Casimir bounds for a Heisenberg magnet on an infinite sawtooth chain

Site i has spin sᵢ and spin vector Sᵢ (ħ = 1). H is the sum of h over all shifts of the site numbers by multiples of 2. Enclose the ground-state energy per cell, e₀, for
  (a) h = S₁·S₂ + S₁·S₃ + 2S₂·S₃, with all spins 1/2
  (b) h = 2S₁·S₂ + S₁·S₃ + S₂·S₃, with all spins 3/2
  (c) h = −S₁·S₂ + 2S₁·S₃ + 2S₂·S₃, with spin 2 on site 1; 1 on site 2
  (d) h = S₁·S₂ + S₁·S₃ + S₂·S₃, with all spins 1/2

(a) Giving each term its own lowest eigenvalue, e₀ ≥ −3. Larger blocks can do better, and the addition of angular momenta solves some of them. Translates of a term count as the same term.

If the spins of two groups of sites add up to p ≥ q, the scalar product of their spin vectors is at least −q(p + 1). Allowing stars (a site with some of its neighbours), write h as the sum of the left sides in
  S₃·S₂ ≥ −(1/2)·(3/2) = −3/4
  (1/2)S₃·(S₂ + S₄) ≥ −(1/2)·(1/2)·2 = −1/2
  (1/2)S₃·(S₁ + S₂ + S₄ + S₅) ≥ −(1/2)·(1/2)·3 = −3/4
The shared terms add up: 1 + 1/2 + 1/2 = 2 for S₂·S₃; 1/2 + 1/2 = 1 for S₁·S₂; (1/2)·2 = 1 for S₁·S₃. So e₀ ≥ −2.

Over all pairs of a group with total spin S, Σ Sᵢ·Sⱼ = [S(S+1) − Σ sᵢ(sᵢ+1)]/2. Allowing fully connected groups, write h as the sum of the left sides in
  S₃·S₂ ≥ −3/4
  S₁·S₂ + S₁·S₃ + S₂·S₃ ≥ (3/4 − 3·(3/4))/2 = −3/4
Here 1 + 1 = 2 for S₂·S₃. So e₀ ≥ −3/2 = −1.5.

For an upper bound, take the state, repeated every two sites, with
  the singlet S₂·S₃ = −3/4
A bond between separate factors of the state gives ⟨Sᵢᶻ⟩⟨Sⱼᶻ⟩. This gives ⟨h⟩ = 2·(−3/4) = −3/2 = −1.5. The bounds meet, so e₀ = −3/2 = −1.5.

(b) Term by term, e₀ ≥ −15.

Allowing stars, write h as the sum of the left sides in
  S₁·S₂ ≥ −(3/2)·(5/2) = −15/4
  (1/2)S₃·(S₂ + S₄) ≥ −(1/2)·(3/2)·4 = −3
  (1/2)S₃·(S₁ + S₂ + S₄ + S₅) ≥ −(1/2)·(3/2)·7 = −21/4
Here 1 + 1/2 + 1/2 = 2 for S₁·S₂; 1/2 + 1/2 = 1 for S₂·S₃; (1/2)·2 = 1 for S₁·S₃. So e₀ ≥ −12.

Allowing fully connected groups, write h as the sum of the left sides in
  S₁·S₂ ≥ −15/4
  S₁·S₂ + S₁·S₃ + S₂·S₃ ≥ (3/4 − 3·(15/4))/2 = −21/4
Here 1 + 1 = 2 for S₁·S₂. So e₀ ≥ −9.

For an upper bound, take the state, repeated every two sites, with
  the singlet S₁·S₂ = −15/4
This gives ⟨h⟩ = 2·(−15/4) = −15/2 = −7.5.

Hence −9 ≤ e₀ ≤ −7.5, a gap of 20% of the trial energy's depth below the spectrum's mean (at 0). A ring of 6 sites gives −7.500 (uncertified).

(c) Term by term, e₀ ≥ −20.

Allowing stars, write h as the sum of the left sides in
  −S₁·S₂ ≥ −2
  S₃·S₂ ≥ −1·3 = −3
  S₃·(S₁ + S₂ + S₅) ≥ −2·6 = −12
Here 1 + 1 = 2 for S₂·S₃; 1·2 = 2 for S₁·S₃. So e₀ ≥ −17. Allowing fully connected groups gains nothing.

For an upper bound, take the state, repeated every four sites, with
  S₁ᶻ = −2, S₂ᶻ = −1, S₃ᶻ = 2, S₄ᶻ = 1
Two cells give e₀ ≤ [−(−2)·(−1) + 2·(−2)·2 + 2·(−1)·2 − 2 + 2·2·(−2) + 2·(−2)]/2 = −14.

Hence −17 ≤ e₀ ≤ −14, a gap of 21% of the trial energy's depth below the spectrum's mean (at 0). A ring of 6 sites, which the trial state does not fit, gives −12.044.

(d) Term by term, e₀ ≥ −9/4.

Allowing stars, write h as the sum of the left sides in
  (1/2)S₃·(S₂ + S₄) ≥ −1/2
  (1/2)S₃·(S₁ + S₂ + S₄ + S₅) ≥ −(1/2)·(1/2)·3 = −3/4
Here 1/2 + 1/2 = 1 for S₂·S₃, S₁·S₂; (1/2)·2 = 1 for S₁·S₃. So e₀ ≥ −5/4 = −1.25.

Allowing fully connected groups, write h as the sum of the left sides in
  S₁·S₂ + S₁·S₃ + S₂·S₃ ≥ (3/4 − 3·(3/4))/2 = −3/4
So e₀ ≥ −3/4 = −0.75.

For an upper bound, take the state, repeated every two sites, with
  the singlet S₂·S₃ = −3/4
This gives ⟨h⟩ = −3/4 = −0.75. The bounds meet, so e₀ = −3/4 = −0.75.